Two-electron density-matrix bounds for triplet nitroxyl (HNO) with N–O at 2.1 Å, (10e, 8o)

The model geometry, chosen for the triplet, is Cs, with these bond lengths in Å: N–O 1.21; N–H 1.03. Angle: H–N–O 120°. From there N–O is set to 2.1 Å, the pieces moving rigidly. H is the Coulomb Hamiltonian of 10 electrons in the 8 natural orbitals of a ³A″ CASSCF/cc-pVDZ solution, with 3 inner orbitals (3 a′) kept full. This finite model is defined by its integrals in double precision, and its lower bounds say nothing about the continuum.

Orbitals (Cs labels; main atomic weights):
1 (a′): on N; N 2s 84%, N 2p 11%
2 (a″): O 2pπ
3 (a′): σ(N–H); N 2p 58%, H 1s 37%
4 (a′): σ(N–O); O 2p 54%, N 2p 46%
5 (a″): N 2pπ
6 (a′): O 2p
7 (a′): σ*(N–O); N 2p 54%, O 2p 45%
8 (a′): σ*(N–H); H 1s 57%, N 2p 30%

The determinant Φ with occupations |22221100⟩ and unpaired spins up lies at −129.5946 hartree. E is H's lowest triplet eigenvalue, in millihartree (mEh) from there, and −E will be called the correlation energy. How closely does each positivity condition bound E, and what does it forbid?

Energy bounds are rounded outwards (lower ones down, upper ones up). The gaps and percentages that follow come from the printed numbers, and are rounded down where marked ≥.

⟨H⟩ is linear in the one- and two-electron density matrices (the moments), so its minimum under conditions that every state obeys is a lower bound, here certified in interval arithmetic. The minimizing moments are called the optimum. With annihilators a, occupations n = a†a and their total N, ⟨B†B⟩ ≥ 0 for any linear combination B of monomials aa (D), a†a† (Q) or a†a (G). For aaa (T1) or a†aa (T2), the three-electron terms cancel in ⟨B†B + BB†⟩ ≥ 0. With S_z = S = 1, the sum rules are ⟨X(N↑ − 6)⟩ = ⟨X(N↓ − 4)⟩ = ⟨XS₊⟩ = 0 for X = 1 or a†a. They fix 15 ↑↑, 24 ↑↓ and 6 ↓↓ electron pairs, and 1, 8 and 6 hole pairs. The 1,596 distinct moments fill blocks of these sizes.
operators | A′ | A″
D, Q, ΔS_z = 0 | 40 | 24
D, Q, ΔS_z = ±1 | 16 | 12
G, ΔS_z = 0 | 80 | 48
G, ΔS_z = ±1 | 40 | 24
T1, ΔS_z = ±1/2 | 120 | 104
T1, ΔS_z = ±3/2 | 26 | 30
T2, ΔS_z = ±1/2 | 408 | 328
T2, ΔS_z = ±3/2 | 120 | 104

H couples Φ by V = 34 mEh to a function with occupations |22211110⟩ that lies Δ = 116 above it, so those two alone reach about Δ/2 − √(V² + Δ²/4) = −9.2. Full CI (768 ³A″ functions) gives a state Ψ with the leading weights |22221100⟩ 0.598, |22211110⟩ 0.216, |22201120⟩ 0.159, |22021102⟩ 0.0062, |21212110⟩ 0.0041, |22011112⟩ 0.0023 and occupations 1.995, 1.992, 1.974, 1.445, 1.007, 1.002, 0.557, 0.028. With such a weight, Φ may lie well above the Hartree–Fock determinant, which would make relative gaps look smaller. Another triplet lies only about 6.3 mEh higher, so an optimum may resemble a mixture of states more than Ψ. Ψ proves E ≤ −176.513 and is numerically exact, so a lower bound's gap to that is its own slack. Among cheaper upper bounds, CISD (161 functions) gives −166.0, CISDT (453 functions) gives −172.1 and CISDTQ (699 functions) gives −176.461, with excitations counted by orbital occupations.

In the ladder, Pauli caps each spin orbital at one electron. An eigenvalue is the least value of a condition's mean square over B with coefficients of norm 1, and the last column has those below −10⁻⁵ of the next two conditions, at each optimum.
conditions | E ≥ | gap | gap over −E | seconds | eigenvalues
D | −10740 | 10563.487 | 5985% | 4.2 | Q −4.0, G −21
D+Pauli | −8675 | 8498.487 | 4815% | 4.0 | Q −1.0, G −7.9
DQ | −1276 | 1099.487 | 623% | 3.6 | G −1.4, T1 −0.49
DG | −257.2 | 80.687 | 46% | 4.6 | Q −0.20, T1 −0.19
DQG | −186.03 | 9.517 | 5.4% | 4.8 | T1 −0.0099, T2 −0.013
DQG+T1 | −180.91 | 4.397 | 2.5% | 8.3 | T2 −0.0057
DQG+T2 | −176.830 | 0.317 | 0.18% | 44 | T1 −0.00024
DQG+T1+T2 | −176.829 | 0.316 | 0.18% | 40 | –

D alone lets orbital 6 [O 2p] hold 2.90 electrons, and Pauli closes 20% of the D gap.

The D+Pauli optimum violates Q, for example on orbitals 2 [O 2pπ] and 6 [O 2p]. For B = a†₂↑a†₆↑, B†B = (1−n₂↑)(1−n₆↑) = 1 − n₂↑ − n₆↑ + n₂↑n₆↑ has the rounded mean 0.000 in Ψ, but −0.999 in that optimum. In all, Q closes 87% of the D+Pauli gap. Imposing this inequality alone gives E ≥ −8251, or 5.7% of the gain from Q. All of Q on these 2 orbitals gives E ≥ −7209, or 20% of that gain.

The DQ optimum violates G, for example on orbitals 4 [σ(N–O)], 6 [O 2p] and 7 [σ*(N–O)]. Take B₁ = a†₇↑a₆↓ and B₂ = a†₄↑a₆↓.
rounded mean of | Ψ | DQ
B₁†B₁ = n₆↓(1−n₇↑) = n₆↓ − n₆↓n₇↑ | 0.001 | 0.147
B₂†B₂ = (1−n₄↑)n₆↓ = n₆↓ − n₄↑n₆↓ | 0.001 | 0.116
B₁†B₂ = −n₆↓a†₄↑a₇↑ | 0.000 | 0.323
In the last column the cross term's size exceeds the Cauchy–Schwarz limit √(0.147×0.116) = 0.131. For B = B₁ − B₂, ⟨B†B⟩ = 0.147 + 0.116 − 2×0.323 = −0.383, against 0.002 in Ψ. In all, G closes 99.1% of the DQ gap. Imposing this 2×2 block alone gains next to nothing. All of G on these 3 orbitals gains next to nothing.

The DG optimum violates Q, for example on orbital 2 [O 2pπ]. For B = a†₂↑a†₂↓, B†B = (1−n₂↑)(1−n₂↓) = 1 − n₂↑ − n₂↓ + n₂↑n₂↓ has the rounded mean 0.000 in Ψ, but −0.086 in that optimum. In all, Q closes 88% of the DG gap. Imposing this inequality alone gives E ≥ −251.1, or 8.6% of the gain from Q.

The DQG optimum violates T1, for example on orbitals 2 [O 2pπ] and 5 [N 2pπ]. For B = a₅↓a₅↑a₂↓ (braces are anticommutators), {B†, B} = n₂↓n₅↑n₅↓ + (1−n₂↓)(1−n₅↑)(1−n₅↓) = 1 − n₂↓ − n₅↑ − n₅↓ + n₂↓n₅↑ + n₂↓n₅↓ + n₅↑n₅↓ has the rounded mean 0.000 in Ψ, but −0.006 in that optimum. In all, T1 closes 54% of the DQG gap. Imposing this inequality alone gives E ≥ −185.99, or 0.8% of the gain from T1. All of T1 on these 2 orbitals gives E ≥ −185.98, or 1.0% of that gain.

The DQG optimum violates T2, for example on orbitals 2 [O 2pπ], 4 [σ(N–O)], 6 [O 2p] and 7 [σ*(N–O)]. Take B₁ = a†₄↑a₆↓a₂↓ and B₂ = a†₇↑a₆↓a₂↓.
rounded mean of | Ψ | DQG
{B₁†, B₁} = n₂↓(1−n₄↑)n₆↓ + (1−n₂↓)n₄↑(1−n₆↓) = n₄↑ − n₂↓n₄↑ + n₂↓n₆↓ − n₄↑n₆↓ | 0.0039 | 0.0169
{B₂†, B₂} = n₂↓n₆↓(1−n₇↑) + (1−n₂↓)(1−n₆↓)n₇↑ | 0.0042 | 0.0060
{B₁†, B₂} = −[n₂↓n₆↓ − (1−n₂↓)(1−n₆↓)]a†₇↑a₄↑ = (1 − n₂↓ − n₆↓)a†₇↑a₄↑ | 0.0032 | 0.0135
In the last column the cross term's size exceeds the Cauchy–Schwarz limit √(0.0169×0.0060) = 0.0101. For B = B₁ − B₂, ⟨B†B + BB†⟩ = 0.0169 + 0.0060 − 2×0.0135 = −0.0041, against 0.0017 in Ψ. In all, T2 closes 97% of the DQG gap. Imposing this 2×2 block alone gives E ≥ −186.01, or 0.2% of the gain from T2. All of T2 on these 4 orbitals gives E ≥ −185.98, or 0.5% of that gain.

The DQG+T1 optimum violates T2, for example on orbitals 3 [σ(N–H)], 5 [N 2pπ] and 8 [σ*(N–H)]. Take B₁ = a†₃↑a₈↓a₅↓ and B₂ = a†₈↑a₈↓a₅↓.
rounded mean of | Ψ | DQG+T1
{B₁†, B₁} = (1−n₃↑)n₅↓n₈↓ + n₃↑(1−n₅↓)(1−n₈↓) = n₃↑ − n₃↑n₅↓ − n₃↑n₈↓ + n₅↓n₈↓ | 0.87601 | 0.87316
{B₂†, B₂} = n₅↓(1−n₈↑)n₈↓ + (1−n₅↓)n₈↑(1−n₈↓) | 0.00162 | 0.00001
{B₁†, B₂} = −[n₅↓n₈↓ − (1−n₅↓)(1−n₈↓)]a†₈↑a₃↑ = (1 − n₅↓ − n₈↓)a†₈↑a₃↑ | −0.01410 | −0.01628
In the last column the cross term's size exceeds the Cauchy–Schwarz limit √(0.87316×0.00001) = 0.00295. For B = B₁ + 34B₂, ⟨B†B + BB†⟩ = 0.87316 + 1156×0.00001 − 68×0.01628 = −0.22232, against 1.78993 in Ψ. In all, T2 closes 93% of the DQG+T1 gap. Imposing this 2×2 block alone gains next to nothing. All of T2 on these 3 orbitals gains next to nothing.

The optima's moments, here and above, are uncertified. In this selection, n with no arrow counts both spins, and S is an orbital's spin.
rounded mean of | Ψ | DQG+T1+T2 | DQG+T1 | DQG | DQ
n₁ | 1.995 | 1.994 | 1.989 | 1.983 | 1.698
n₂ | 1.992 | 1.987 | 1.965 | 1.950 | 1.399
n₃ | 1.974 | 1.973 | 1.969 | 1.964 | 1.511
n₄ | 1.445 | 1.446 | 1.465 | 1.474 | 1.294
n₅ | 1.007 | 1.008 | 1.015 | 1.021 | 1.313
n₆ | 1.002 | 1.006 | 1.018 | 1.030 | 1.070
n₇ | 0.557 | 0.558 | 0.549 | 0.546 | 1.057
n₈ | 0.028 | 0.028 | 0.030 | 0.032 | 0.657
a†₇↑a†₇↓a₄↓a₄↑ | −0.312 | −0.311 | −0.305 | −0.300 | −0.078
a†₈↑a†₈↓a₃↓a₃↑ | −0.101 | −0.101 | −0.103 | −0.112 | −0.080
a†₈↑a†₈↓a₁↓a₁↑ | −0.018 | −0.019 | −0.028 | −0.035 | −0.022
S₄·S₇ | 0.052 | 0.052 | 0.045 | 0.041 | 0.090
S₅·S₆ | 0.028 | 0.027 | 0.032 | 0.035 | 0.076

So −176.829 ≤ E ≤ −176.513. CISD provably holds at least 166.0/186.03 ≥ 89.2% of the correlation energy by DQG, and 166.0/176.829 ≥ 93.8% by DQG+T1+T2.